Exactly solvable pieces for the spin-1 Heisenberg model on a four-coordinated cubic net, J = (1, 1)

Spins 1 sit on an infinite four-coordinated cubic net. Its 3D cell has twelve sites (A1 to A12), and A9(1,0,1) is A9 shifted by (1,0,1) cells. Each cell's 24 bonds form two symmetry classes:
class 1, J₁ = 1: A1–A2, A1–A7, A2–A4, A3–A10, A3–A12, A4–A7, A5–A6, A5–A8, A6–A9, A8–A9, A10–A11, A11–A12 (making squares)
class 2, J₂ = 1: A1–A3, A1–A9(1,0,1), A2–A5, A2–A12, A3–A9(0,0,1), A4–A6, A4–A10(1,1,0), A5–A12(0,1,0), A6–A10(0,0,−1), A7–A8(1,0,1), A7–A11(1,1,0), A8–A11(0,1,0) (making chains)
H = Σ J Sᵢ·Sⱼ counts each bond once, with ħ = 1. Bound the ground-state energy per site, e.

Decimal bounds are rounded outwards (lower ones down, upper ones up). Gaps and percentages come from the printed numbers.

Let cₖ be the mean of ⟨S·S⟩ over class k. The classes have 1 and 1 bonds per site, so e = c₁ + c₂. An operator inequality on a small piece, averaged over its symmetry copies, constrains c₁ and c₂ in any state. Minimizing e under such constraints gives a lower bound. A piece's sites are numbered as listed, and a sum of spins shares its letter with its quantum number.

Single bonds allow −2 ≤ c₁, c₂ ≤ 1, so e ≥ −4, with the optimum c = (−2, −2).

Stars.
(a) On the four-arm star {A1, A2, A3, A7, A9(1,0,1)}, K = S₂+S₃+S₄+S₅ and T = S₁+K give S₁·K = (1/2)T(T+1) − (1/2)K(K+1) − 1, with minimum −5 at (K, T) = (4, 3) (next −4 at (3, 2), then −3 at (2, 1)). Its bonds 1–2, 1–4 (class 1) and 1–3, 1–5 (class 2) give 2c₁ + 2c₂ ≥ −5, which the last optimum's −8 violates.
By (a), e = (1/2)(2c₁ + 2c₂) ≥ −5/2, now at c = (−1, −3/2).

Complete multipartite pieces.
(b) On the square {A1, A12, A2, A3} (opposite corners first), K = S₁+S₂, L = S₃+S₄ and T = K+L give K·L = (1/2)T(T+1) − (1/2)L(L+1) − (1/2)K(K+1), with minimum −6 at (K, L, T) = (2, 2, 0) (next −5 at (2, 2, 1)). Its bonds 1–3, 2–4 (class 1) and 1–4, 2–3 (class 2) give 2c₁ + 2c₂ ≥ −6, which the last optimum's −5 satisfies.
They gain nothing, as c = (−1, −3/2) still satisfies both inequalities kept for these pieces. The other is 4c₁ ≥ −6, from equal weights on the square {A1, A4, A2, A7} (opposite corners first).

Trial states give upper bounds.
Point the spins in a plane, with A1 at 0°, A2 at 180°, A3 at 150°, A4 at 0°, A5 at 30°, A6 at 210°, A7 at 180°, A8 at 210°, A9 at 30°, A10 at 330°, A11 at 150°, A12 at 330°, and turn them by 270°, 270° and 270° per cell along the three axes. Then c₁ = cos 180° and c₂ = cos 150°, so e ≤ −1.8660.
Put A2, A6, A7, A8, A10 and A12 down and A1, A3, A4, A5, A9 and A11 up, reversing with each step along the third axis. Then 12 of 12 and 10 of 12 bonds are antiparallel, so c = (−1, −2/3) and e ≤ −5/3 < −1.6666.
On each antiparallel bond, with i up and j down, now apply exp(−2iθ SˣᵢSʸⱼ), and write s = sin θ, u = cos θ. These gates commute, and a partner of spin S shortens a site's mean spin by u^(2S). Summing 2S over a site's partners gives m = 6 (A1, A2, A3, A12) and 8 (A4, A5, A6, A7, A8, A9, A10, A11). With g = uᵐ⁻¹, a gated bond's ⟨S·S⟩ is multiplied by gᵢgⱼ + s(gᵢ + gⱼ), and any other's by u^(2S) for each partner that its ends don't share:
  c₁ = −(1/6)u¹⁰ − (1/3)u¹² − (1/2)u¹⁴ − (2/3)su⁵ − (4/3)su⁷
  c₂ = −(1/6)u¹² − (1/2)u¹⁴ − (1/3)su⁵ − (4/3)su⁷
At s = 0.15, c ≈ (−1.14506, −0.80369) and e ≤ −1.9487.
Or isolate the squares {A1, A4, A2, A7}, {A3, A11, A10, A12} and {A5, A9, A6, A8}, repeated in every cell. Rotation-averaged ground states make all other bonds vanish. On {A1, A4, A2, A7}, the levels are those of (b). So e ≤ (−3 × 6)/12 = −3/2 = −1.5.

Each row keeps the pieces above it, except in the last column. Gaps run from the exact fractions above to the −1.9487 of the gated state, relative to its magnitude.
pieces added | inequalities kept for these pieces (the strongest for each left side) | e ≥ | gap | e ≥ from these and single bonds
single bonds | 4 | −4.0000 | 105% | −4.0000
stars | 5 | −2.5000 | 28% | −2.5000
complete multipartite pieces | 2 | −2.5000 | 28% | −3.0000
The last column also rests on:
  for complete multipartite pieces, e = (1/2)(2c₁ + 2c₂) ≥ −3
Of the inequalities kept in all rows together, four aren't printed above, as no bound in the table needs them.

So −2.5000 ≤ e ≤ −1.9487. With e ≤ −1.9487, single bonds and the lettered inequalities force c₁ ≤ 0.052; c₂ ≤ 0.052.

Varying J₂ alone also uses:
  2c₁ ≥ −3, from equal weights on the two-arm star {A1, A2, A7}
  c₁ + 2c₂ ≥ −4, from equal weights on the three-arm star {A1, A2, A3, A9(1,0,1)}
The bound is then a broken line:
J₂ | optimal c | e ≥
0 to 1 | (−3/2, −1) | −3/2 − J₂
1 to 2 | (−1, −3/2) | −1 − (3/2)J₂